Local energies for the quantum dimer model on a graph of twelve sites and 17 bonds

The bonds ⟨ij⟩ are 1–2, 1–3, 2–4, 2–5, 3–5, 3–6, 4–7, 4–8, 5–8, 5–9, 6–9, 7–10, 8–10, 8–11, 9–11, 10–12, 11–12. The states are the coverings of all sites by disjoint bonds. Each way of re-pairing two dimers has amplitude −t, and adds v to the energy of the covering that allows it. Enclose the lowest eigenvalue E₀ for
  (a) t = 1; v = 3
  (b) t = 1; v = 2

Bounds are rounded outwards (lower ones down, upper ones up). Percentages come from the rounded numbers as printed.

(a) No off-diagonal element is positive, so by Perron–Frobenius some ground state is nonnegative and has every symmetry. Up to the site permutations (1 6)(2 9)(4 11)(7 12) and (1 12)(2 11)(3 10)(4 9)(5 8)(6 7), the amplitudes (with their weights) are ψ₁ on [1–2 3–5 4–7 6–9 8–10 11–12] (1), ψ₂ on [1–2 3–5 4–7 6–9 8–11 10–12] (4), ψ₃ on [1–2 3–6 4–7 5–8 9–11 10–12] (2), ψ₄ on [1–2 3–6 4–7 5–9 8–11 10–12] (2), ψ₅ on [1–2 3–6 4–8 5–9 7–10 11–12] (2). The weight w counts the configurations that share an amplitude. H is symmetric for the squared norm Σ wψ², and ⟨H⟩ = Σ wψ(Hψ)/Σ wψ². On the amplitudes, H acts as
  (Hψ)₁ = 12ψ₁ − 4ψ₂
  (Hψ)₂ = −ψ₁ + 9ψ₂ − ψ₄ − ψ₅
  (Hψ)₃ = 3ψ₃ − ψ₄
  (Hψ)₄ = −2ψ₂ − ψ₃ + 9ψ₄
  (Hψ)₅ = −2ψ₂ + 6ψ₅
The row sums are 8, 6, 2, 6, 4, so E₀ ≥ 2 (Gershgorin).

For any positive ψ, the lowest level is a weighted average of the entry-by-entry ratios Hψ/ψ, as the overlap of ψ with that nonnegative ground state shows. So the least ratio is a lower bound (Barta), while ⟨H⟩ is an upper bound. ψ = (1, 1, 4, 1, 1) gives Hψ = (8, 6, 11, 3, 4), with ratios 8, 6, 2.75, 3, 4. The least gives E₀ ≥ 11/4 = 2.75, and ⟨H⟩ = (8 + 24 + 88 + 6 + 8)/(1 + 4 + 32 + 2 + 2) = 134/41 ≤ 3.2683.

ψ = (1, 1, 16, 3, 1) gives Hψ = (8, 4, 45, 9, 4), with ratios of about 8, 4, 2.81, 3, 4. The least gives E₀ ≥ 45/16 = 2.8125, and ⟨H⟩ = (8 + 16 + 1440 + 54 + 8)/(1 + 4 + 512 + 18 + 2) = 1526/537 ≤ 2.8418.

ψ = (2, 3, 80, 14, 2) gives Hψ = (12, 9, 226, 40, 6), with ratios of about 6, 3, 2.825, 2.86, 3. The least gives E₀ ≥ 2.825, and ⟨H⟩ = (24 + 108 + 36160 + 1120 + 24)/(4 + 36 + 12800 + 392 + 8) = 9359/3310 ≤ 2.8275.

Hence 2.825 ≤ E₀ ≤ 2.8275, a gap of 1.4% of the trial energy's depth below the best unsymmetrized configuration (at 3). Numerically (uncertified) E₀ ≈ 2.82703, so the lower bound has 81% of the slack.

(b) Now
  (Hψ)₁ = 8ψ₁ − 4ψ₂
  (Hψ)₂ = −ψ₁ + 6ψ₂ − ψ₄ − ψ₅
  (Hψ)₃ = 2ψ₃ − ψ₄
  (Hψ)₄ = −2ψ₂ − ψ₃ + 6ψ₄
  (Hψ)₅ = −2ψ₂ + 4ψ₅
The row sums are 4, 3, 1, 3, 2, so E₀ ≥ 1.

ψ = (1, 1, 6, 2, 1) gives Hψ = (4, 2, 10, 4, 2), with ratios of about 4, 2, 1.67, 2, 2. The least gives E₀ ≥ 5/3 ≥ 1.6666, and ⟨H⟩ = (4 + 8 + 120 + 16 + 4)/(1 + 4 + 72 + 8 + 2) = 152/87 ≤ 1.7472.

ψ = (2, 2, 13, 4, 2) gives Hψ = (8, 4, 22, 7, 4), with ratios of about 4, 2, 1.69, 1.75, 2. The least gives E₀ ≥ 22/13 ≥ 1.6923, and ⟨H⟩ = (16 + 32 + 572 + 56 + 16)/(4 + 16 + 338 + 32 + 8) = 346/199 ≤ 1.7387.

ψ = (5, 7, 63, 18, 7) gives Hψ = (12, 12, 108, 31, 14), with ratios of about 2.4, 1.71, 1.71, 1.72, 2. The least gives E₀ ≥ 12/7 ≥ 1.7142, and ⟨H⟩ = (60 + 336 + 13608 + 1116 + 196)/(25 + 196 + 7938 + 648 + 98) ≤ 1.7200.

Hence 1.7142 ≤ E₀ ≤ 1.7200, a gap of 2.1% of the trial energy's depth below the best unsymmetrized configuration (at 2). Numerically E₀ ≈ 1.71897, so the lower bound has 82% of the slack.